A waveguide of width 3 with five bulges

x | 0 | 4 | 5 | 11 | 13 | 14 | 17 | 23 | 29 | 32 | 35
ceiling | 3 | 5 | 3 | 4 | 2 | 4 | 3 | 4 | 3 | 4 | 3
floor | 0 | 0 | 0 | 0 | 0 | 0 | 0 | 0 | 0 | 0 | 0

Two hard walls run straight between these heights, and level beyond them. Bound the eigenvalues λₙ of −∇² below the continuum.

Bounds are rounded outwards (lower ones down, upper ones up), and all levels with the potential V are rounded down. Gaps and percentages come from the printed numbers.

The continuum's edge is π²/9 = 1.096623. A cross-section of width w costs at least V = π²/w², so the lowest level of −f″ + Vf is a lower bound. Trial states f(x) times the local transverse ground state instead see W = V + (π²(a² + ab + b²)/3 + (a − b)²/4)/w², where a and b are the floor's and ceiling's slopes. So every level of −f″ + Wf is an upper bound (Born–Huang).

x | w | a, b | Ww²
0 to 4 | 3 to 5 | 0, 1/2 | 13π²/12 + 1/16 = 10.75
4 to 5 | 5 to 3 | 0, −2 | 7π²/3 + 1 = 24.03
5 to 11 | 3 to 4 | 0, 1/6 | 109π²/108 + 1/144 = 9.968
11 to 13 | 4 to 2 | 0, −1 | 4π²/3 + 1/4 = 13.41
13 to 14 | 2 to 4 | 0, 2 | 7π²/3 + 1 = 24.03
14 to 17 | 4 to 3 | 0, −1/3 | 28π²/27 + 1/36 = 10.26
17 to 23 | 3 to 4 | 0, 1/6 | 109π²/108 + 1/144 = 9.968
23 to 29 | 4 to 3 | 0, −1/6 | 109π²/108 + 1/144 = 9.968
29 to 32 | 3 to 4 | 0, 1/3 | 28π²/27 + 1/36 = 10.26
32 to 35 | 4 to 3 | 0, −1/3 | 28π²/27 + 1/36 = 10.26

At the energy edge − κ², the solution that decays on the left starts with f′/f = κ. By Sturm, a level lies lower exactly if f has a node or ends with f′/f < −κ. In unit steps, integrate with each step's least V at κ = 0.67, and with its largest W at κ = 0.52. The integration carries unrounded values.

to x | w there | least V | f′/f | largest W | f′/f
1 | 7/2 | 0.806 | 0.501 | 1.195 | 0.580
2 | 4 | 0.617 | 0.312 | 0.878 | 0.402
3 | 9/2 | 0.487 | 0.107 | 0.672 | 0.168
4 | 5 | 0.395 | −0.152 | 0.531 | −0.135
5 | 3 | 0.395 | −0.514 | 2.670 | 1.155
6 | 19/6 | 0.984 | −0.392 | 1.108 | 0.687
7 | 10/3 | 0.888 | −0.265 | 0.994 | 0.512
8 | 7/2 | 0.806 | −0.154 | 0.897 | 0.388
9 | 11/3 | 0.734 | −0.082 | 0.814 | 0.270
10 | 23/6 | 0.672 | −0.064 | 0.741 | 0.143
11 | 4 | 0.617 | −0.102 | 0.678 | −0.011
12 | 3 | 0.617 | −0.148 | 1.490 | 0.542
13 | 2 | 1.097 | 0.280 | 3.352 | 1.526
14 | 4 | 0.617 | 0.194 | 6.007 | 2.267
15 | 11/3 | 0.617 | 0.136 | 0.763 | 0.664
16 | 10/3 | 0.734 | 0.194 | 0.924 | 0.462
17 | 3 | 0.888 | 0.354 | 1.140 | 0.526
18 | 19/6 | 0.984 | 0.498 | 1.108 | 0.529
19 | 10/3 | 0.888 | 0.493 | 0.994 | 0.458
20 | 7/2 | 0.806 | 0.438 | 0.897 | 0.364
21 | 11/3 | 0.734 | 0.366 | 0.814 | 0.258
22 | 23/6 | 0.672 | 0.286 | 0.741 | 0.135
23 | 4 | 0.617 | 0.198 | 0.678 | −0.018
24 | 23/6 | 0.617 | 0.139 | 0.678 | −0.177
25 | 11/3 | 0.672 | 0.143 | 0.741 | −0.324
26 | 7/2 | 0.734 | 0.199 | 0.814 | −0.499
27 | 10/3 | 0.806 | 0.294 | 0.897 | −0.838
28 | 19/6 | 0.888 | 0.406 | 0.994 | −3.291
29 | 3 | 0.984 | 0.519 | 1.108 | node
30 | 10/3 | 0.888 | 0.501 | 1.140 | –
31 | 11/3 | 0.734 | 0.393 | 0.924 | –
32 | 4 | 0.617 | 0.259 | 0.763 | –
33 | 11/3 | 0.617 | 0.181 | 0.763 | –
34 | 10/3 | 0.734 | 0.225 | 0.924 | –
35 | 3 | 0.888 | 0.371 | 1.140 | –

The first ends above −0.67 with no node, so no level is below 0.6477. The second has a node, so λ₁ ≤ 0.8263. These and finer steps give these levels, where with V only the first is a bound:

step | levels with V | with W
1 | 0.6489, 0.7407, 0.7756, 0.8142, 0.9074, 0.9987, 1.0791 | 0.8185, 0.9742, 0.9846, 1.0353, 1.0679
1/4 | 0.7108, 0.7655, 0.8555, 0.8624, 0.9642, 1.0552 | 0.7905, 0.9025, 0.9165, 0.9556, 1.0282
1/32 | 0.7325, 0.7728, 0.8700, 0.8825, 0.9817, 1.0756 | 0.7829, 0.8761, 0.9012, 0.9396, 1.0163

Cutting off a lead 1.5 widths down with a Robin wall of coefficient κ leaves a tail that costs at least its threshold minus κ². So λₙ is at least the smaller of that and the cut region's n-th level, which finite elements bound by Lehmann–Goerisch. The same functions, with tails that decay at the rate κ, give upper bounds. Binding is the edge minus the upper bound.

n | κ | lower | upper | binding/edge | gap/binding
1 | 0.5625 | 0.780101 | 0.780102 | 28.9% | 0.00032%
2 | 0.5346 | 0.810633 | 0.810656 | 26.1% | 0.0080%
3 | 0.4532 | 0.891181 | 0.891182 | 18.7% | 0.00049%
4 | 0.4172 | 0.922516 | 0.922523 | 15.9% | 0.0040%
5 | 0.2986 | 1.00739 | 1.00741 | 8.14% | 0.022%

Neumann cuts at x = 0 and 35 leave level 6 at or above 1.122, so exactly five levels lie below the edge. Of the binding energies of the first five, in steps of 1/32, V gives 115%, 113%, 110%, 123% and 129%, and W gives 99%, 77%, 95%, 90% and 90%. The stepped V also has one spurious level.